Stability against breakup of charges (−2, −1, −1, −1, +5) of masses (3, 2, 2, 2, 1) in a plane

Five point charges move in a continuous plane, with H = Σ pᵢ²/2mᵢ + Σᵢ<ⱼ qᵢqⱼ/rᵢⱼ and ħ = 1. Particles 1 to 5 have charges −2, −1, −1, −1, +5 and masses 3, 2, 2, 2, 1. E is the bottom of the spectrum, at zero total momentum. No exclusion principle is imposed, as if identical particles were bosons or all had different internal states. Labels such as 15 name groups of particles. Is there a bound state, and by how much?

All bounds are rounded outwards (lower ones down, upper ones up). Percentages come from the printed numbers and, except the first trial function's, are rounded down.

By the HVZ theorem the continuum starts at the lowest breakup into two fragments. A trial energy proves binding only against lower bounds on those. A fragment with no attraction counts as 0, and a pair with attraction −g/r and ν = 1/mᵢ + 1/mⱼ has −2g²/ν. Triples are bounded below by a verified local energy (Barta) or by their pairs, and quadruples by a splitting into triples. Upper bounds come from Gaussians or from their own breakups. Rounded outwards:
15: g = 10, ν = 4/3, energy −150
25, 35, 45: g = 5, ν = 1.5, energy [−33.334, −33.333]
125, 135, 145: [−172.114, −171.431], at least 14% below its pair 15
235, 245, 345: [−64.004, −63.793], at least 91% below its pair 25
1235, 1245, 1345: [−189.709, −185.699]
2345: [−90.546, −87.955]

The breakups, up to symmetry, are:
fragments | their charges | energy
1235 + 4 | +1, −1 | [−189.709, −185.699]
125 + 34 | +2, −2 | [−172.114, −171.431]
234 + 15 | −3, +3 | −150
2345 + 1 | +2, −2 | [−90.546, −87.955]
235 + 14 | +3, −3 | [−64.004, −63.793]
123 + 45 | −4, +4 | [−33.334, −33.333]
1234 + 5 | −5, +5 | 0
The lowest is 1235 + 4. If the lowest breakup has oppositely charged fragments, their 1/r tail binds them. Here every breakup is of that type. So the system is bound whatever a trial function gives.

A first trial function is exp(−Σ aᵢⱼrᵢⱼ²), with a₁₅ = 87, a₂₅ = a₃₅ = a₄₅ = 4.1 and the rest zero. Its kinetic energy is Σaν ≈ (87 × 4/3 + 3 × 4.1 × 1.5) ≈ 134.5. Each ⟨1/r⟩ is √(2π/Ω), where Ω is the pair's resistance in a network of conductances aᵢⱼ: Ω₁₂ = Ω₁₃ = Ω₁₄ = 0.2554, Ω₁₅ = 0.01149, Ω₂₃ = Ω₂₄ = Ω₃₄ = 0.4878, Ω₂₅ = Ω₃₅ = Ω₄₅ = 0.2439. The potential energy is 6 × 4.960 − 10 × 23.38 + 3 × 3.589 − 15 × 5.076 ≈ −269.4. The total, about −134.9, is 29% short of −189.709.

Sums of such Gaussians, symmetrized and with every aᵢⱼ locally optimized as a random search adds terms, under a growing cap on their widths, give in ball arithmetic the upper bounds U. Margins are relative, and rounded down.
Gaussians | U | margin below −189.709 | below −185.699 (no proof) | seconds
1 | −153.1 | −19.3% | −17.6% | 0.02
4 | −188.7 | −0.532% | 1.61% | 0.1
12 | −192.8 | 1.62% | 3.82% | 0.7
35 | −193.550 | 2.02% | 4.22% | 1.9
100 | −193.637 | 2.07% | 4.27% | 6.8
300 | −193.646 | 2.07% | 4.27% | 36

U first passes −189.709 with 12 Gaussians. The system is bound, by at least 3.93. A separate splitting of H into triples gives E ≥ −203.86, so the binding energy is at most 18.2.

In the last trial state (⟨1/r⟩ is rounded so as to raise the energy, and ⟨r⟩ is uncertified):
pairs | qᵢqⱼ | ⟨1/r⟩ | ⟨r⟩ | ⟨r⟩ of the pair alone
12, 13, 14 | +2 | 9.7228 | 0.187 | –
15 | −10 | 29.946 | 0.0666 | 0.0667
23, 24, 34 | +1 | 6.4725 | 0.259 | –
25, 35, 45 | −5 | 11.038 | 0.185 | 0.150